Counting the levels below a threshold: the π electrons of the molecule CC=CBO with its C1–H8 bond stretched to 1.40 Å

The molecule C₃H₇BO (SMILES CC=CBO, with its heavy atoms numbered from the left), with its C1–H8 bond stretched from 1.09 to 1.40 Å. Bond lengths in Å: C2–C3 1.33. We keep 4 electrons in 4 localized RHF/6-31G* orbitals, and freeze the other 34. Filled in the mean field: 1 = p(O), 2 = π(C2–C3). Empty: 3 = p(B), 4 = π*(C2–C3).
H = Σ h_pq E_pq + ½ Σ (pq|rs) (E_pq E_rs − δ_qr E_ps), where E_pq = a†_p↑ a_q↑ + a†_p↓ a_q↓. It is defined by these rounded integrals, in millihartree, with h_pq = h_qp and (pq|rs) = (qp|rs) = (rs|pq). Any others are small, and are set to zero.
h11 = −1612, h22 = −1215, h33 = −950, h44 = −873, h12 = −27, h13 = 95, h14 = −6, h23 = −10, h24 = 40, h34 = 68
(11|11) = 695, (11|22) = 194, (11|33) = 391, (11|44) = 187, (22|22) = 439, (22|33) = 254, (22|44) = 457, (33|33) = 466, (33|44) = 245, (44|44) = 506
(12|12) = 2, (13|13) = 68, (14|14) = 1, (23|23) = 20, (24|24) = 130, (34|34) = 9
(11|12) = 6, (11|13) = −127, (11|14) = 13, (11|23) = 28, (11|24) = −15, (11|34) = 2, (22|12) = −9, (22|13) = 19, (22|14) = −6, (22|23) = −42, (22|24) = −8, (22|34) = 8, (33|12) = 13, (33|13) = 22, (33|14) = 6, (33|23) = 41, (33|24) = −43, (33|34) = 10, (44|12) = −12, (44|13) = 18, (44|14) = −9, (44|23) = −50, (44|24) = 10, (44|34) = 7
(12|13) = 4, (12|14) = 1, (12|23) = 5, (12|24) = −5, (12|34) = 1, (13|14) = −3, (13|23) = 5, (13|24) = −7, (13|34) = 3, (14|23) = 2, (14|24) = −8, (14|34) = 2, (23|24) = −5, (23|34) = −2, (24|34) = −30

How many singlet levels lie below 420, measured from the energy of |2200⟩? Upper bounds on the levels give a least number, and lower bounds a greatest. The exact low levels and their states were computed first, by diagonalization. No proof relies on them, but they were used to pose the problem, and help to choose where to start, which bounds to try or keep and when to stop. A ket such as |2ud0⟩ is the normalized, spin-adapted configuration with those occupations n1, n2, …, where u and d are single electrons that raise and lower the running spin by ½ (Condon–Shortley phases, creators in orbital order). Numbers are shown rounded, so 0.00 need not be exactly zero, and bounds are rounded outwards. Any number whose inputs aren't all shown comes from unrounded values, and a list of the lowest or largest may stop within a tie.

Setting up
E₁ ≤ E₂ ≤ … are the levels of H on the 20 singlet configurations of 4 electrons.
Measure energies from ⟨2200|H|2200⟩ = 2h11 + 2h22 + (11|11) + (22|22) + 4(11|22) − 2(12|12) = −2·1612 − 2·1215 + 695 + 439 + 4·194 − 2·2 = −3748. The mean field of |2200⟩, F_pq = h_pq + Σ_r n_r [(pq|rr) − ½(pr|rq)], has F11 = −531, F22 = −390, F33 = 252, F44 = 284, F12 = −30 and F34 = 96, with the rest at most 1 in size.
The lowest diagonal energies:
  |2200⟩ at 0
  ⟨2ud0|H|2ud0⟩ = F33 − F22 − (22|33) + 2(23|23) = 252 + 390 − 254 + 2·20 = 428 (π → p(B))
  ⟨2u0d|H|2u0d⟩ = F44 − F22 − (22|44) + 2(24|24) = 284 + 390 − 457 + 2·130 = 477 (π → π*)
  |u2d0⟩ at 528, |u20d⟩ at 630, |2002⟩ at 725
One diagonal energy is below 420.

At least how many?
The eigenvalues of H in a trial space of selected configurations (Ritz values) bound the levels from above, in order. Select |2200⟩, |2ud0⟩, |2u0d⟩, |u2d0⟩ and |u20d⟩. Their matrix's lower triangle:
  |2200⟩: 0
  |2ud0⟩: 0, 428
  |2u0d⟩: 1.4, 78, 477
  |u2d0⟩: 1.4, 27, −15, 528
  |u20d⟩: 0, 3, 26, 88, 630
The lowest Ritz values are 0.0, 361.3, 485.4 and 532.5, so at least two levels lie below 420.
The next, at 485.4, belongs to 0.81|u2d0⟩ − 0.49|u20d⟩ + 0.32|2ud0⟩ − 0.03|2u0d⟩ + …. A configuration outside the space, with the coupling r to it and lying Δ higher, should lower it by the gain √(Δ²/4 + r²) − Δ/2. The largest gains:
  |uudd⟩: r = 0.49·54 + 0.81·29 + 0.32·4.9 + 0.028·3.7 + … = 52, Δ = 439, gain 6.1
  |udud⟩: r = −0.49·79 + 0.81·21 − 0.32·14 − 0.028·2.1 + … = −26.5, Δ = 242, gain 2.9
  |u0d2⟩: r = 0.81·130 + 0.32·8 − 0.49·5 + 0.028·16 = 106, Δ = 774, gain 14
  |0220⟩: r = 0.81·212 − 0.49·4.2 − 0.32·5.7 + 0.0023·68 = 168, Δ = 814, gain 33
  |02ud⟩: r = −0.49·148 − 0.81·4 − 0.32 + 0.028·4 + … = −77, Δ = 975, gain 6.0
All the gains together would take it to 485 − 68 = 417. Add |0220⟩, |u0d2⟩, |uudd⟩ and |02ud⟩. The lowest Ritz values are −4.1, 353.6, 425.9 and 529.4, so at least two levels lie below 420.
The next, at 425.9, belongs to 0.75|u2d0⟩ + 0.41|2ud0⟩ − 0.37|u20d⟩ − 0.25|2u0d⟩ + …. The largest gains:
  |2020⟩: r = 0.41·117 − 0.75·7.1 + 0.25·2.8 − 0.032·20 + … = 42.5, Δ = 787, gain 2.3
  |2002⟩: r = −0.41·42 − 0.25·27 − 0.032·130 − 0.37·7.1 + … = −32.33, Δ = 299, gain 3.5
  |udud⟩: r = −0.37·79 + 0.75·21 − 0.085·153 − 0.41·14 + … = −39, Δ = 302, gain 5.0
  |ud02⟩: r = 0.75·30 + 0.37·25 + 0.12·48 − 0.41·2 + … = 37.6, Δ = 608, gain 2.3
  |0022⟩: r = −0.12·214 − 0.19·130 − 0.085·16 + 0.083·7.1 = −51, Δ = 1610, gain 1.6
All the gains together would take it to 426 − 15 = 411. Add |udud⟩ and |2002⟩. The lowest Ritz values are −26.6, 349.7, 416.2, 522.2 and 567.1, so at least three levels lie below 420.
The next, at 522.2, belongs to 0.72|2u0d⟩ + 0.46|2ud0⟩ − 0.29|u20d⟩ − 0.29|u2d0⟩ + …. The largest gains:
  |2020⟩: r = 0.46·117 − 0.72·2.8 + 0.29·7.1 − 0.12·3.5 + … = 54, Δ = 691, gain 4.2
  |20ud⟩: r = −0.72·38 − 0.46·36 − 0.27·26 + 0.12·16 + … = −49, Δ = 215, gain 11
  |ud20⟩: r = 0.27·130 + 0.29·9 − 0.72·3 + 0.064·30 + … = 35.5, Δ = 363, gain 3.4
  |ud02⟩: r = 0.27·126 − 0.29·30 + 0.29·25 − 0.064·48 + … = 27, Δ = 512, gain 1.4
  |0u2d⟩: r = 0.72·68 − 0.27·110 + 0.12·182 − 0.072·74 + … = 44, Δ = 1260, gain 1.5
All the gains together would take it to 522 − 23 = 499. The exact levels agree that it stays above 420, so try to prove E₄ ≥ 420.

A lower bound on E₄
The bootstrap with a penalty was tried, without success. Gershgorin's theorem, with positive weights w, comes from a square (w_g c_f ± w_f c_g)² in the amplitudes of each two coupled configurations. Outside a chosen model space, it puts H above the diagonal matrix G_f = H_ff − R_f/w_f, with R_f = Σ |H_fg| w_g over the others outside. If the model space has m configurations, then by min-max level m + 1 is at least the lowest row G_f.
Take |2200⟩, |2ud0⟩ and |2u0d⟩ as the model space. Equal weights give:
  |u2d0⟩: 528 − (212 to |0220⟩ + 130 to |u0d2⟩ + 88 to |u20d⟩ + 138 to 11 others) = −40
  |u20d⟩: 630 − (148 to |02ud⟩ + 88 to |u2d0⟩ + 79.2 to |udud⟩ + 169.3 to 11 others) = 145.5
  |udud⟩: 727.5 − (153.3 to |uudd⟩ + 130 to |ud20⟩ + 125.9 to |ud02⟩ + 378.7 to 11 others) = −60.4
The other 14 rows are at least 392. So E₄ ≥ −61. No weights can lift every row above a configuration's second-order energy, the lowest root of t = H_ff − Σ H_fg²/(H_gg − t), since each neighbour g needs w_g ≥ |H_fg| w_f/(H_gg − t). The lowest root, for |u2d0⟩, is t = 528 − 212²/(1299 − t) − 88²/(630 − t) − 130²/(1259 − t) − … = 416. So weights can't show that E₄ ≥ 420. With one more configuration in the model space, the most that weights could give (computed, as the lowest level outside it if every coupling is made negative) is 445 for |u2d0⟩ and 413 for |u20d⟩.
Take |2200⟩, |2ud0⟩, |2u0d⟩ and |u2d0⟩ as the model space. With more than three configurations it will need folding, so aim at 425 to leave room for that. The lowest root, for |udud⟩, is t = 727.5 − 153²/(924.5 − t) − 79²/(630 − t) − 130²/(885 − t) − … = 518. To reach a target t, start at w = 1 and keep raising each weight to the first whole number above R_f/(H_ff − t).
Try the target t = 425. Three rows fall short, needing 397/205 = 1.9 for |u20d⟩, 767/302.5 = 2.5 for |udud⟩ and 503/499.5 = 1.0 for |uudd⟩. The weights settle at 17 for |udud⟩; 14 for |u20d⟩; 9 for |uudd⟩; 6 for |ud20⟩ and |ud02⟩; 5 for |2002⟩ and |20ud⟩; 2 to 4 for 8 more; 1 elsewhere. For example:
  |u20d⟩: 630 − (79·17 to |udud⟩ + 148·4 to |02ud⟩ + 890 to 11 others)/14 = 428
  |udud⟩: 727.5 − (153.3·9 to |uudd⟩ + 79.2·14 to |u20d⟩ + 2563 to 11 others)/17 = 430
So E₅ ≥ 425. That leaves at most four levels below 420.

Folding
Take |2200⟩, |2ud0⟩, |2u0d⟩ and |u2d0⟩ as the model space. The weights chosen by a scan for the best fold leave a row below 423, with too little room to fold at 420. Bisection finds that weights of up to 10 can't reach 430.
Take the target t = 425, just above the threshold, with weights as large as it needs. Three rows fall short, needing 397/205 = 1.9 for |u20d⟩, 767/302.5 = 2.5 for |udud⟩ and 503/499.5 = 1.0 for |uudd⟩. The weights settle at 17 for |udud⟩; 14 for |u20d⟩; 9 for |uudd⟩; 6 for |ud20⟩ and |ud02⟩; 5 for |2002⟩ and |20ud⟩; 2 to 4 for 8 more; 1 elsewhere. For example:
  |udud⟩: 727.5 − (153.3·9 to |uudd⟩ + 79.2·14 to |u20d⟩ + 2563 to 11 others)/17 = 430
Let i and j run over a model space, and on the span of the other configurations let H be at least a diagonal matrix with entries b_f > e. Completing the square in their amplitudes folds them into the effective Hamiltonian M_ij = H_ij − Σ_f H_if H_fj/(b_f − e) (Löwdin's partitioning). As H − e has no more negative eigenvalues than M − e, and M falls as e rises, level k is at least the lesser of e and M's k-th eigenvalue.
Fold into |2200⟩, |2ud0⟩, |2u0d⟩ and |u2d0⟩, with b_f = G_f and e = 420. The largest terms:
  |2020⟩: couplings 20, 117, −2.8, −7.1; H_ff = 1213, b_f − e = 31
  |2002⟩: couplings 130, −42, 27, 0; H_ff = 725, b_f − e = 18
  |u20d⟩: couplings 0, 3, 26, 88; H_ff = 630, b_f − e = 8.0
  |uudd⟩: couplings 16, 4.9, −3.7, 29; H_ff = 924.5, b_f − e = 9.6
  |u0d2⟩: couplings 0, 8, −16, 130; H_ff = 1259, b_f − e = 64
  |0220⟩: couplings 68, −5.7, 0, 212; H_ff = 1299, b_f − e = 34
Then:
  M11 = 0 − 130²/18 − 68²/34 − 16²/9.6 − … = −1108
  M22 = 428 − 117²/31 − 42²/18 − 36²/24 − … = −200
  M33 = 477 − 26²/8.0 − 38²/24 − 27²/18 − … = 271
  M44 = 528 − 212²/34 − 88²/8.0 − 130²/64 − … = −2179
  M14 = 1 − 68·212/34 − 16·29/9.6 − 5·21/10 + … = −482
M's lower triangle:
  |2200⟩: −1108
  |2ud0⟩: 226, −200
  |2u0d⟩: −195, 92, 271.4
  |u2d0⟩: −482, 63, −252, −2179
Its eigenvalues are −2409, −977, −151 and 321. That leaves at most four levels below 420.
A configuration with the coupling v to M's eigenvector costs the bound v²/(b_f − e), against a second-order estimate of v²/(H_ff − e). Moving it into the model space should save about the difference, but moving in a low configuration may instead raise every b_f.
The eigenvector for E₄ is (−0.09, 0.13, 0.98, −0.08). Candidates:
  |20ud⟩: H_ff = 737, v = −41.8, cost 71, estimate 5.5
  |u20d⟩: H_ff = 630, v = 19, cost 45, estimate 1.7
  |udud⟩: H_ff = 727.5, v = −1.8, cost 0.32, estimate 0.011
  |0220⟩: H_ff = 1299, v = −23.5, cost 16, estimate 0.63
Moving in each pair, with a new scan of the targets for each:
  |20ud⟩ and |u20d⟩, with t = 480: E₄ ≥ 418
  |20ud⟩ and |udud⟩, with t = 500: E₄ ≥ 435
  |20ud⟩ and |0220⟩, with t = 400: E₄ ≥ 387
  |u20d⟩ and |udud⟩, with t = 0.6 H_ff + 110: E₄ ≥ 431
  |u20d⟩ and |0220⟩, with t = 470: E₄ ≥ 439
  |udud⟩ and |0220⟩, with t = 0.6 H_ff + 100: E₄ ≥ 446

Folding
Take |2200⟩, |2ud0⟩, |2u0d⟩, |u2d0⟩, |udud⟩ and |0220⟩ as the model space.
Take the target t = 0.6 H_ff + 100. Six rows fall short, the worst needing 313/152 = 2.1 for |u20d⟩, 279/190 = 1.5 for |2002⟩ and 283/195 = 1.5 for |20ud⟩. The weights settle at 38 for |u20d⟩; 36 for |2002⟩; 34 for |20ud⟩; 24 for |uudd⟩; 23 for |ud02⟩; 17 for |02ud⟩; 16 for |u0d2⟩; 9 to 14 for 7 more. For example:
  |u20d⟩: 630 − (148·17 to |02ud⟩ + 54·24 to |uudd⟩ + 1910 to 9 others)/38 = 479
Fold into |2200⟩, |2ud0⟩, |2u0d⟩, |u2d0⟩, |udud⟩ and |0220⟩, with b_f = 0.6 H_ff + 100 and e = 420. The largest terms:
  |2002⟩: couplings 130, −42, 27, 0, 9, 0; H_ff = 725, b_f − e = 115
  |u20d⟩: couplings 0, 3, 26, 88, 79, 4.2; H_ff = 630, b_f − e = 58
  |ud20⟩: couplings −7.1, 1, −3, −9, 130, −21; H_ff = 885, b_f − e = 211
  |uudd⟩: couplings 16, 4.9, −3.7, 29, 153, 12; H_ff = 924.5, b_f − e = 235
  |ud02⟩: couplings 11, −2, −2, 30, 126, 0; H_ff = 1034, b_f − e = 300
  |u0d2⟩: couplings 0, 8, −16, 130, 2.1, 0; H_ff = 1259, b_f − e = 435
  |02ud⟩: couplings −4.2, −1, −4, −4, −47, 140; H_ff = 1460, b_f − e = 556
Then:
  M11 = 0 − 130²/115 − 16²/235 − 20²/408 − … = −150
  M22 = 428 − 117²/408 − 42²/115 − 36²/122 − … = 367
  M33 = 477 − 38²/122 − 26²/58 − 27²/115 − … = 440
  M44 = 528 − 88²/58 − 130²/435 − 29²/235 − … = 348
  M45 = 21 − 88·79/58 − 29·153/235 − 30·126/300 + … = −127
M's lower triangle:
  |2200⟩: −150
  |2ud0⟩: 40, 367.2
  |2u0d⟩: −31, 76.4, 440
  |u2d0⟩: −1, 23, −46, 348
  |udud⟩: −18, −24, −30, −127, 353
  |0220⟩: 67, −6, 5, 202, 7, 1232
Its lowest eigenvalues are −160, 189, 323, 460 and 499. That leaves at most three levels below 420.

Result
Exactly three levels lie below 420. Diagonalization gives E₁ = −29, E₂ = 337, E₃ = 405 and E₄ = 490 (computed).

A second case: the π electrons of the molecule CC=CBO with its C1–H8 bond stretched to 1.90 Å

The molecule C₃H₇BO (SMILES CC=CBO, with its heavy atoms numbered from the left), with its C1–H8 bond stretched from 1.09 to 1.90 Å. Bond lengths in Å: C2–C3 1.33. We keep 4 electrons in 4 localized RHF/6-31G* orbitals, and freeze the other 34. Filled in the mean field: 1 = p(O), 2 = π(C2–C3). Empty: 3 = p(B), 4 = π*(C2–C3).
Now H has these integrals:
h11 = −1613, h22 = −1220, h33 = −952, h44 = −880, h12 = −26, h13 = 96, h14 = −6, h23 = −10, h24 = 36, h34 = 68
(11|11) = 694, (11|22) = 193, (11|33) = 392, (11|44) = 187, (22|22) = 436, (22|33) = 250, (22|44) = 454, (33|33) = 466, (33|44) = 245, (44|44) = 503
(12|12) = 2, (13|13) = 68, (14|14) = 1, (23|23) = 19, (24|24) = 129, (34|34) = 9
(11|12) = 6, (11|13) = −127, (11|14) = 13, (11|23) = 27, (11|24) = −15, (11|34) = 3, (22|12) = −9, (22|13) = 18, (22|14) = −7, (22|23) = −41, (22|24) = −5, (22|34) = 7, (33|12) = 13, (33|13) = 22, (33|14) = 7, (33|23) = 41, (33|24) = −43, (33|34) = 11, (44|12) = −11, (44|13) = 18, (44|14) = −8, (44|23) = −48, (44|24) = 6, (44|34) = 7
(12|13) = 3, (12|14) = 1, (12|23) = 5, (12|24) = −5, (12|34) = 1, (13|14) = −2, (13|23) = 5, (13|24) = −7, (13|34) = 3, (14|23) = 2, (14|24) = −7, (14|34) = 2, (23|24) = −5, (23|34) = −2, (24|34) = −30

How many singlet levels lie below 390, measured from the energy of |2200⟩? Upper bounds on the levels give a least number, and lower bounds a greatest. Again the exact levels and states were used to pose the problem, and help to choose where to start, which bounds to try or keep and when to stop.

Setting up
E₁ ≤ E₂ ≤ … are the levels of H on the 20 singlet configurations of 4 electrons.
Measure energies from ⟨2200|H|2200⟩ = 2h11 + 2h22 + (11|11) + (22|22) + 4(11|22) − 2(12|12) = −2·1613 − 2·1220 + 694 + 436 + 4·193 − 2·2 = −3768. The mean field of |2200⟩ has F11 = −535, F22 = −400, F33 = 245, F44 = 272, F12 = −29 and F34 = 95, with the rest at most 2 in size.
The lowest diagonal energies:
  |2200⟩ at 0
  ⟨2ud0|H|2ud0⟩ = F33 − F22 − (22|33) + 2(23|23) = 245 + 400 − 250 + 2·19 = 433 (π → p(B))
  ⟨2u0d|H|2u0d⟩ = F44 − F22 − (22|44) + 2(24|24) = 272 + 400 − 454 + 2·129 = 476 (π → π*)
  |u2d0⟩ at 524, |u20d⟩ at 622, |2002⟩ at 725
One diagonal energy is below 390.

At least how many?
Select |2200⟩, |2ud0⟩ and |2u0d⟩. Their matrix's lower triangle:
  |2200⟩: 0
  |2ud0⟩: 0, 433
  |2u0d⟩: 0, 78, 476
The lowest Ritz values are 0.0, 373.6 and 535.4, so at least two levels lie below 390.
The next, at 535.4, belongs to 0.80|2u0d⟩ + 0.61|2ud0⟩. The largest gains:
  |2020⟩: r = 0.606·116 − 0.80·2.8 = 68, Δ = 695, gain 6.6
  |20ud⟩: r = −0.80·37 − 0.61·40 = −54, Δ = 212, gain 13
  |u2d0⟩: r = 0.606·26 − 0.80·15 = 3.8, Δ = −11.4, gain 13
  |u20d⟩: r = 0.796·26 + 0.61·3 = 22.5, Δ = 87, gain 5.5
  |0u2d⟩: r = 0.796·68 + 0.61·2 = 55.3, Δ = 1240, gain 2.5
All the gains together would take it to 535 − 41 = 494. The exact levels agree that it stays above 390, so try to prove E₃ ≥ 390.

A lower bound on E₃
The bootstrap with a penalty was tried, without success.
Take |2200⟩ and |2ud0⟩ as the model space. Equal weights give:
  |2u0d⟩: 476 − (68 to |0u2d⟩ + 37 to |20ud⟩ + 26 to |u20d⟩ + 72 to 12 others) = 273
  |u2d0⟩: 524 − (211 to |0220⟩ + 129 to |u0d2⟩ + 88 to |u20d⟩ + 156 to 12 others) = −60
  |udud⟩: 726.5 − (153.3 to |uudd⟩ + 130.8 to |ud20⟩ + 125.16 to |ud02⟩ + 379.38 to 12 others) = −62.1
The other 15 rows are at least 122. So E₃ ≥ −63. The lowest root, for |u2d0⟩, is t = 524 − 211²/(1288 − t) − 88²/(622 − t) − 129²/(1260 − t) − … = 409.
Try the target t = 390. Five rows fall short, the worst needing 203/86 = 2.4 for |2u0d⟩, 584/134 = 4.4 for |u2d0⟩ and 789/336.5 = 2.3 for |udud⟩. The weights run away, as none can beat 333 (computed). With one more configuration in the model space, the most that weights could give (computed) is 343 for |2u0d⟩, 419 for |u2d0⟩ and 396 for |u20d⟩.
Take |2200⟩, |2ud0⟩ and |u2d0⟩ as the model space. With more than two configurations it will need folding, so aim at 395 to leave room for that. The lowest root, for |2u0d⟩, is t = 476 − 37²/(747 − t) − 26²/(622 − t) − 68²/(1775 − t) − … = 462.
Try the target t = 395. Three rows fall short, needing 188/81 = 2.3 for |2u0d⟩, 412/227 = 1.8 for |u20d⟩ and 767/331.5 = 2.3 for |udud⟩. The weights settle at 11 for |2u0d⟩ and |udud⟩; 10 for |u20d⟩; 6 for |uudd⟩; 5 for |20ud⟩; 2 to 4 for 9 more; 1 elsewhere. For example:
  |2u0d⟩: 476 − (26·10 to |u20d⟩ + 68·3 to |0u2d⟩ + 372 to 12 others)/11 = 400
  |udud⟩: 726.5 − (153·6 to |uudd⟩ + 76·10 to |u20d⟩ + 1845 to 12 others)/11 = 406
So E₄ ≥ 395. That leaves at most three levels below 390.

Folding
Take |2200⟩, |2ud0⟩ and |u2d0⟩ as the model space. The weights chosen by a scan for the best fold leave a row below 393, with too little room to fold at 390. Bisection finds that weights of up to 10 can't reach 400.
Take the target t = 395, just above the threshold, with weights as large as it needs. Three rows fall short, needing 188/81 = 2.3 for |2u0d⟩, 412/227 = 1.8 for |u20d⟩ and 767/331.5 = 2.3 for |udud⟩. The weights settle at 11 for |2u0d⟩ and |udud⟩; 10 for |u20d⟩; 6 for |uudd⟩; 5 for |20ud⟩; 2 to 4 for 9 more; 1 elsewhere. For example:
  |2u0d⟩: 476 − (26·10 to |u20d⟩ + 68·3 to |0u2d⟩ + 372 to 12 others)/11 = 400
Fold into |2200⟩, |2ud0⟩ and |u2d0⟩, with b_f = G_f and e = 390. The largest terms:
  |2u0d⟩: couplings 0, 78, −15; H_ff = 476, b_f − e = 10
  |2020⟩: couplings 19, 116, −7.1; H_ff = 1230, b_f − e = 65
  |2002⟩: couplings 129, −42, 0; H_ff = 725, b_f − e = 9.3
  |u20d⟩: couplings −2.8, 3, 88; H_ff = 622, b_f − e = 18
  |0220⟩: couplings 68, −4.2, 211; H_ff = 1288, b_f − e = 311
Then:
  M11 = 0 − 129²/9.3 − 16²/13 − 68²/311 − … = −1841
  M22 = 433 − 78²/10 − 116²/65 − 42²/9.3 − … = −616
  M33 = 524 − 88²/18 − 211²/311 − 31²/13 − … = −281
  M12 = 0 + 129·42/9.3 − 19·116/65 − 16·4.9/13 + … = 553
  M23 = 26 + 78·15/10 + 14·22/16 − 3·88/18 + … = 152
M's lower triangle:
  |2200⟩: −1841
  |2ud0⟩: 553, −616
  |u2d0⟩: −82.5, 152, −281
Its eigenvalues are −2063, −467 and −207. That leaves at most three levels below 390.
The eigenvector for E₃ is (0.12, 0.48, 0.87). Candidates:
  |2u0d⟩: H_ff = 476, v = 24.8, cost 61, estimate 7.2
  |u20d⟩: H_ff = 622, v = 77, cost 338, estimate 26
  |uudd⟩: H_ff = 921.5, v = 31, cost 73, estimate 1.8
  |udud⟩: H_ff = 726.5, v = 12.7, cost 10, estimate 0.48
  |0220⟩: H_ff = 1288, v = 189, cost 114, estimate 40
Moving in each pair, with a new scan of the targets for each:
  |2u0d⟩ and |u20d⟩, with t = 460: E₃ ≥ 341
  |2u0d⟩ and |uudd⟩, with t = 0.5 H_ff + 90: E₃ ≥ 340
  |2u0d⟩ and |udud⟩, with t = 490: E₃ ≥ 351
  |2u0d⟩ and |0220⟩, with t = 410: E₃ ≥ 344
  |u20d⟩ and |uudd⟩, with t = 0.5 H_ff + 120: E₃ ≥ 347
  |u20d⟩ and |udud⟩, with t = 0.6 H_ff + 80: E₃ ≥ 346
  |u20d⟩ and |0220⟩, with t = 0.3 H_ff + 240: E₃ ≥ 344
  |uudd⟩ and |udud⟩, with t = 0.5 H_ff + 160: E₃ ≥ 334
  |uudd⟩ and |0220⟩, with t = 0.3 H_ff + 240: E₃ ≥ 333
  |udud⟩ and |0220⟩, with t = 0.5 H_ff + 150: E₃ ≥ 339

Folding
Take |2200⟩, |2ud0⟩, |u2d0⟩, |2u0d⟩ and |udud⟩ as the model space.
Take the target t = 490. Three rows fall short, needing 309/132 = 2.3 for |u20d⟩, 278/235 = 1.2 for |2002⟩ and 283/257 = 1.1 for |20ud⟩. The weights settle at 3 for |u20d⟩; 2 for |2002⟩, |20ud⟩ and |uudd⟩; 1 elsewhere. For example:
  |u20d⟩: 622 − (147 to |02ud⟩ + 51·2 to |uudd⟩ + 123 to 10 others)/3 = 498
Fold into |2200⟩, |2ud0⟩, |u2d0⟩, |2u0d⟩ and |udud⟩, with b_f = G_f and e = 390. The largest terms:
  |2002⟩: couplings 129, −42, 0, 16, 9; H_ff = 725, b_f − e = 124
  |u20d⟩: couplings −2.8, 3, 88, 26, 76; H_ff = 622, b_f − e = 108
  |ud20⟩: couplings −7.1, 1, −11, −3, 131; H_ff = 889, b_f − e = 327
  |uudd⟩: couplings 16, 4.9, 31, −3.7, 153; H_ff = 921.5, b_f − e = 288
  |ud02⟩: couplings 9.9, −2, 30, −2, 125; H_ff = 1025, b_f − e = 169
  |0220⟩: couplings 68, −4.2, 211, 0, 9; H_ff = 1288, b_f − e = 438
Then:
  M11 = 0 − 129²/124 − 68²/438 − 16²/288 − … = −147
  M22 = 433 − 116²/535 − 42²/124 − 40²/144 − … = 382
  M33 = 524 − 211²/438 − 88²/108 − 129²/368 − … = 296
  M44 = 476 − 37²/144 − 68²/707 − 26²/108 − … = 451
  M35 = 22 − 88·76/108 − 30·125/169 − 31·153/288 + … = −84
M's lower triangle:
  |2200⟩: −147
  |2ud0⟩: 38.6, 381.7
  |u2d0⟩: −33.6, 26, 295.8
  |2u0d⟩: −17, 73.2, −27.2, 451
  |udud⟩: −18, −20.2, −83.7, −9, 411
Its eigenvalues are −155, 248, 338, 458 and 502. That leaves at most three levels below 390.
The eigenvector for E₃ is (0.06, 0.81, 0.12, −0.47, 0.32). Candidates:
  |2020⟩: H_ff = 1230, v = 96, cost 17, estimate 11
  |2002⟩: H_ff = 725, v = −31, cost 7.8, estimate 2.9
  |u20d⟩: H_ff = 622, v = 24.76, cost 5.7, estimate 2.6
  |uudd⟩: H_ff = 921.5, v = 59.1, cost 12, estimate 6.6
  |ud02⟩: H_ff = 1025, v = 43.3, cost 11, estimate 3.0
Moving in each pair, with a new scan of the targets for each:
  |2020⟩ and |2002⟩, with t = 500: E₃ ≥ 363.4
  |2020⟩ and |u20d⟩, with t = 0.6 H_ff + 120: E₃ ≥ 360.5
  |2020⟩ and |uudd⟩, with t = 0.4 H_ff + 290: E₃ ≥ 365.2
  |2020⟩ and |ud02⟩, with t = 500: E₃ ≥ 361.2
  |2002⟩ and |u20d⟩, with t = 0.5 H_ff + 290: E₃ ≥ 373.1
  |2002⟩ and |uudd⟩, with t = 530: E₃ ≥ 372.0
  |2002⟩ and |ud02⟩, with t = 510: E₃ ≥ 365.0
  |u20d⟩ and |uudd⟩, with t = 0.7 H_ff + 20: E₃ ≥ 376.0
  |u20d⟩ and |ud02⟩, with t = 0.7 H_ff + 30: E₃ ≥ 367.6
  |uudd⟩ and |ud02⟩, with t = 530: E₃ ≥ 369.8

Folding
Take |2200⟩, |2ud0⟩, |u2d0⟩, |2u0d⟩, |udud⟩, |u20d⟩ and |uudd⟩ as the model space.
Take the target t = 0.7 H_ff + 20. Six rows fall short, the worst needing 259/197.5 = 1.3 for |2002⟩, 263/204 = 1.3 for |20ud⟩ and 441/358 = 1.2 for |u0d2⟩. The weights settle at 15 for |2002⟩; 13 for |20ud⟩; 11 for |ud02⟩; 10 for |u0d2⟩; 9 for |0022⟩; 8 for |0220⟩ and |0ud2⟩; 5 to 6 for 6 more. For example:
  |2002⟩: 725 − (117·13 to |20ud⟩ + 68·9 to |0022⟩ + 712 to 6 others)/15 = 535
Fold into |2200⟩, |2ud0⟩, |u2d0⟩, |2u0d⟩, |udud⟩, |u20d⟩ and |uudd⟩, with b_f = 0.7 H_ff + 20 and e = 390. The largest terms:
  |2002⟩: couplings 129, −42, 0, 16, 9, 7.1, 12; H_ff = 725, b_f − e = 137.5
  |ud20⟩: couplings −7.1, 1, −11, −3, 131, 2, −3.7; H_ff = 889, b_f − e = 252
  |ud02⟩: couplings 9.9, −2, 30, −2, 125, −20, 3.7; H_ff = 1025, b_f − e = 347.5
  |u0d2⟩: couplings 0, 7, 129, −16, 7.8, 5, 21; H_ff = 1260, b_f − e = 512
  |0220⟩: couplings 68, −4.2, 211, 0, 9, 4.2, 12; H_ff = 1288, b_f − e = 532
  |02ud⟩: couplings −2.8, −1, −5, −3, −45, 147, 15; H_ff = 1446, b_f − e = 642
  |0u2d⟩: couplings 0, 2, −16, 68, −110, −5, −182; H_ff = 1775, b_f − e = 872.5
Then:
  M11 = 0 − 129²/137.5 − 68²/532 − 19²/491 − … = −131
  M22 = 433 − 116²/491 − 42²/137.5 − 40²/153 − … = 382
  M33 = 524 − 211²/532 − 129²/512 − 30²/347.5 − … = 404
  M44 = 476 − 37²/153 − 68²/872.5 − 16²/137.5 − … = 459
  M12 = 0 + 129·42/137.5 − 19·116/491 − 7.1·40/153 + … = 34
M's lower triangle:
  |2200⟩: −131
  |2ud0⟩: 34, 381.7
  |u2d0⟩: −28, 29, 404
  |2u0d⟩: −16, 74, −8.5, 459.4
  |udud⟩: −6, −16, 10, 5.6, 586
  |u20d⟩: −9, 3.5, 88, 25, 93, 585
  |uudd⟩: 2, 4, 17, 6, 129, −57, 879
Its lowest eigenvalues are −136, 321, 373, 472 and 513. That leaves at most three levels below 390.
The eigenvector for E₃ is (0.01, 0.48, 0.67, −0.23, 0.28, −0.42, −0.14). Candidates:
  |20ud⟩: H_ff = 747, v = −10, cost 0.65, estimate 0.28
  |2002⟩: H_ff = 725, v = −25, cost 4.6, estimate 1.9
  |ud02⟩: H_ff = 1025, v = 62, cost 11, estimate 6.1
  |u0d2⟩: H_ff = 1260, v = 90, cost 16, estimate 9.3
  |0220⟩: H_ff = 1288, v = 138, cost 36, estimate 21
Moving in each pair, with a new scan of the targets for each, but keeping equal weights where they do nearly as well:
  |20ud⟩ and |2002⟩, with t = 850: E₃ ≥ 386.9
  |20ud⟩ and |ud02⟩, with t = 0.6 H_ff + 220: E₃ ≥ 388.5
  |20ud⟩ and |u0d2⟩, with t = 0.6 H_ff + 220: E₃ ≥ 390.2
  |20ud⟩ and |0220⟩, with t = 0.6 H_ff + 200: E₃ ≥ 388.7
  |2002⟩ and |ud02⟩, with t = 0.7 H_ff + 100: E₃ ≥ 389.6
  |2002⟩ and |u0d2⟩, with t = 0.7 H_ff + 110: E₃ ≥ 393.1
  |2002⟩ and |0220⟩, with t = 0.7 H_ff + 100: E₃ ≥ 392.1
  |ud02⟩ and |u0d2⟩, with t = 0.8 H_ff − 30: E₃ ≥ 392.8
  |ud02⟩ and |0220⟩, with equal weights: E₃ ≥ 391.0
  |u0d2⟩ and |0220⟩, with equal weights: E₃ ≥ 389.8

Folding
Take |2200⟩, |2ud0⟩, |u2d0⟩, |2u0d⟩, |udud⟩, |u20d⟩, |uudd⟩, |2002⟩ and |u0d2⟩ as the model space.
Take the target t = 0.7 H_ff + 110. Four rows fall short, the worst needing 146/114 = 1.3 for |20ud⟩, 254/197.5 = 1.3 for |ud02⟩ and 423/276 = 1.5 for |0220⟩. The weights settle at 15 for |ud02⟩; 14 for |0220⟩; 13 for |0ud2⟩; 11 for |02ud⟩; 10 for |0202⟩; 8 for |0u2d⟩; 7 for |0022⟩; 6 for |ud20⟩; 5 for |20ud⟩; 4 for |u02d⟩; 3 for |2020⟩. For example:
  |ud02⟩: 1025 − (153·13 to |0ud2⟩ + 70.7·10 to |0202⟩ + 234 to 5 others)/15 = 830
Fold into |2200⟩, |2ud0⟩, |u2d0⟩, |2u0d⟩, |udud⟩, |u20d⟩, |uudd⟩, |2002⟩ and |u0d2⟩, with b_f = 0.7 H_ff + 110 and e = 390. The largest terms:
  |2020⟩: couplings 19, 116, −7.1, −2.8, 0, 0, 3.5, 9, −2.8; H_ff = 1230, b_f − e = 581
  |20ud⟩: couplings −7.1, −40, 5, −37, −24, −5, −15, 117, 0; H_ff = 747, b_f − e = 243
  |ud20⟩: couplings −7.1, 1, −11, −3, 131, 2, −3.7, 0, 30; H_ff = 889, b_f − e = 342
  |ud02⟩: couplings 9.9, −2, 30, −2, 125, −20, 3.7, −49, −46; H_ff = 1025, b_f − e = 437.5
  |0220⟩: couplings 68, −4.2, 211, 0, 9, 4.2, 12, 0, 0; H_ff = 1288, b_f − e = 622
  |02ud⟩: couplings −2.8, −1, −5, −3, −45, 147, 15, 0, 5; H_ff = 1446, b_f − e = 732
  |0u2d⟩: couplings 0, 2, −16, 68, −110, −5, −182, 0, −15; H_ff = 1775, b_f − e = 962.5
  |0022⟩: couplings 0, 0, 0, 0, 5, 0, 16, 68, 215; H_ff = 2035, b_f − e = 1144.5
Then:
  M11 = 0 − 68²/622 − 19²/581 − 9.9²/437.5 − … = −9
  M22 = 433 − 116²/581 − 40²/243 − 11²/575 − … = 403
  M33 = 524 − 211²/622 − 30²/437.5 − 11²/342 − … = 450
  M44 = 476 − 37²/243 − 68²/962.5 − 5²/575 − … = 465
  M58 = 9 + 125·49/437.5 + 24·117/243 − 52·4.2/575 + … = 34
M's lower triangle:
  |2200⟩: −9
  |2ud0⟩: −4, 403
  |u2d0⟩: −24, 30, 450
  |2u0d⟩: −1, 72, −13, 465.4
  |udud⟩: 3, −17, 13, 7.3, 618
  |u20d⟩: −2, 2, 89, 26, 91, 590
  |uudd⟩: 14, 2, 24, 7, 133, −56, 885
  |2002⟩: 133, −25, 1, 33, 34, 7, 19, 658
  |u0d2⟩: 2, 9, 134, −16, −1, 5, 17, −14, 1196
Its lowest eigenvalues are −36, 333, 393, 486.5 and 525. That leaves at most two levels below 390.

Result
Exactly two levels lie below 390. Diagonalization gives E₁ = −28, E₂ = 341 and E₃ = 404 (computed).